The best order of 5 unequal ions in a linear harmonic trap

5 classical particles move on the x axis: 2 of kind A (charge q = 1, trap energy 0.5x²), 2 of kind B (charge q = 4, trap energy 2x² − 2x) and 1 of kind C (charge q = 4, trap energy 2x² − 0.4x). A pair at distance r adds qq′/r. Find the order in the ground state, and enclose its energy E₀.

Bounds, including the cost of other orders, are rounded outwards (lower ones down, upper ones up), and the closest rival's energy down and its slack up. Percentages come from the printed bounds.

In a fixed order each pair energy is convex in x′ − x, so it lies above its tangent at trial positions, a constant force qq′/r². The particles then decouple. With G the net force on one from the others and the linear term, minimizing kx²/2 − Gx, where k = q, gives E ≥ E_trial − Σ (kx − G)²/(2k) for that whole order. Take AACBB at −2.88, −2.05, −0.85, 0.77, 2.42. For each later particle, a row gives the distance, the pair energy and the force on that particle.
A₁ | 0.83, 1.2048, 1.452 | 2.03, 1.9704, 0.971 | 3.65, 1.0959, 0.3 | 5.3, 0.7547, 0.142
A₂ | 1.2, 3.3333, 2.778 | 2.82, 1.4184, 0.503 | 4.47, 0.8949, 0.2
C₃ | 1.62, 9.8765, 6.097 | 3.27, 4.893, 1.496
B₄ | 1.65, 9.697, 5.877
particle | G | kx | slack
A₁ | −2.865 | −2.88 | 0.00011
A₂ | −2.029 | −2.05 | 0.00022
C₃ | −3.444 | −3.4 | 0.00024
B₄ | 3.023 | 3.08 | 0.00041
B₅ | 9.715 | 9.68 | 0.00015
The rows' pair energies sum to 5.0258 + 5.6466 + 14.7695 + 9.697, and the trap adds 14.5521. The minimum for AACBB is therefore in [49.6898, 49.6911].

trial for AACBB | lower | upper | gap/E₀
equal spacing 1.3 from −3.1, matched to the equilibrium | 40 | 52 | 24%
equilibrium rounded to 0.1 | 49.03 | 49.77 | 1.5%
equilibrium rounded to 0.01 | 49.6898 | 49.6911 | 0.0026%
equilibrium rounded to 0.001 | 49.690762 | 49.690786 | 4.8×10⁻⁵%

The closest rival, ACABB, taken at −2.75, −1.37, −0.29, 0.79, 2.43, has the unbalanced forces 0.016, 0.014, −0.085, 0.069, 0.027, so it can't go below its energy less its slack, 50.202 − 0.005 = 50.197. Certifying all 30 orders at their equilibria, in interval arithmetic, took 0.04 s. The table has the lowest 14 and the highest two.
rank | order | spacings | E, at least
1 | AACBB | 0.83, 1.20, 1.62, 1.65 | 49.690781
2 | ACABB | 1.38, 1.08, 1.09, 1.64 | 50.201
3 | ACBAB | 1.39, 1.63, 1.02, 1.13 | 51.00
4 | ACBBA | 1.40, 1.65, 1.58, 1.27 | 51.22
5 | CAABB | 1.06, 0.62, 1.04, 1.63 | 51.28
6 | CABAB | 1.11, 1.08, 1.01, 1.13 | 51.91
7 | CABBA | 1.12, 1.10, 1.56, 1.27 | 52.11
8 | AABCB | 0.84, 1.22, 1.49, 1.69 | 52.17
9 | CBAAB | 1.66, 0.95, 0.60, 1.08 | 53.03
10 | CBABA | 1.68, 1.00, 1.07, 1.26 | 53.06
11 | ABCAB | 1.42, 1.50, 1.04, 1.14 | 53.50
12 | ABACB | 1.41, 1.00, 1.01, 1.67 | 53.53
13 | CBBAA | 1.70, 1.53, 1.08, 0.78 | 53.58
14 | ABCBA | 1.43, 1.51, 1.61, 1.28 | 53.74
29 | BBACA | 1.56, 0.95, 1.00, 1.29 | 58.87
30 | BBAAC | 1.55, 0.91, 0.57, 1.01 | 59.70
The first equilibrium's energy is at most 49.690782. So 49.690781 ≤ E₀ ≤ 49.690782, and the ground state is AACBB. Any other order costs at least 0.51 more, about 1.0% of E₀.